Local energies for the transverse-field Ising model on a graph of five sites and seven bonds

The bonds ⟨ij⟩ are 1–2, 1–3, 1–4, 2–5, 3–4, 3–5, 4–5. With Pauli matrices, H = Σ J ZᵢZⱼ − Σ h Xᵢ. Enclose the lowest eigenvalue E₀ for
  J = −2; h = 3

Bounds are rounded outwards (lower ones down, upper ones up). Percentages come from the rounded numbers as printed.

No off-diagonal element is positive, so by Perron–Frobenius some ground state is nonnegative and has every symmetry. Up to the site permutations (1 5) and (3 4), and flipping all spins, the amplitudes (with their weights) are ψ₁ on ↑↑↑↑↑ (2), ψ₂ on ↓↑↑↑↑ (4), ψ₃ on ↑↓↑↑↑ (2), ψ₄ on ↑↑↓↑↑ (4), ψ₅ on ↓↓↑↑↑ (4), ψ₆ on ↓↑↓↑↑ (8), ψ₇ on ↓↑↑↑↓ (2), ψ₈ on ↑↓↓↑↑ (4), ψ₉ on ↑↑↓↓↑ (2). The weight w counts the configurations that share an amplitude. H is symmetric for the squared norm Σ wψ², and ⟨H⟩ = Σ wψ(Hψ)/Σ wψ². On the amplitudes, H acts as
  (Hψ)₁ = −14ψ₁ − 6ψ₂ − 3ψ₃ − 6ψ₄
  (Hψ)₂ = −3ψ₁ − 2ψ₂ − 3ψ₅ − 6ψ₆ − 3ψ₇
  (Hψ)₃ = −3ψ₁ − 6ψ₃ − 6ψ₅ − 6ψ₈
  (Hψ)₄ = −3ψ₁ − 2ψ₄ − 6ψ₆ − 3ψ₈ − 3ψ₉
  (Hψ)₅ = −3ψ₂ − 3ψ₃ − 2ψ₅ − 6ψ₆ − 3ψ₉
  (Hψ)₆ = −3ψ₂ − 3ψ₄ − 3ψ₅ − ψ₆ − 3ψ₈
  (Hψ)₇ = −6ψ₂ + 10ψ₇ − 6ψ₈ − 3ψ₉
  (Hψ)₈ = −3ψ₃ − 3ψ₄ − 6ψ₆ − 3ψ₇ + 6ψ₈
  (Hψ)₉ = −6ψ₄ − 6ψ₅ − 3ψ₇ + 2ψ₉
The row sums are −29, −17, −21, −17, −17, −13, −5, −9, −13, so E₀ ≥ −29 (Gershgorin).

For any positive ψ, the lowest level is a weighted average of the entry-by-entry ratios Hψ/ψ, as the overlap of ψ with that nonnegative ground state shows. So the least ratio is a lower bound (Barta), while ⟨H⟩ is an upper bound. ψ = (4, 2, 2, 2, 2, 2, 1, 1, 2) gives Hψ = (−86, −37, −42, −37, −34, −23, −14, −21, −23), with ratios −21.5, −18.5, −21, −18.5, −17, −11.5, −14, −21, −11.5. The least gives E₀ ≥ −43/2 = −21.5, and ⟨H⟩ = (−688 − 296 − 168 − 296 − 272 − 368 − 28 − 84 − 92)/(32 + 16 + 8 + 16 + 16 + 32 + 2 + 4 + 8) = −1146/67 ≤ −17.1044.

ψ = (16, 5, 7, 5, 4, 3, 2, 3, 3) gives Hψ = (−305, −94, −132, −94, −71, −54, −37, −42, −54), with ratios of about −19.06, −18.8, −18.86, −18.8, −17.75, −18, −18.5, −14, −18. The least gives E₀ ≥ −305/16 = −19.0625, and ⟨H⟩ = (−9760 − 1880 − 1848 − 1880 − 1136 − 1296 − 148 − 504 − 324)/(512 + 100 + 98 + 100 + 64 + 72 + 8 + 36 + 18) = −2347/126 ≤ −18.6269.

Hence −19.0625 ≤ E₀ ≤ −18.6269, a gap of 9.4% of the trial energy's depth below the best unsymmetrized configuration (at −14). Numerically (uncertified) E₀ ≈ −18.6909, so the lower bound has 85% of the slack.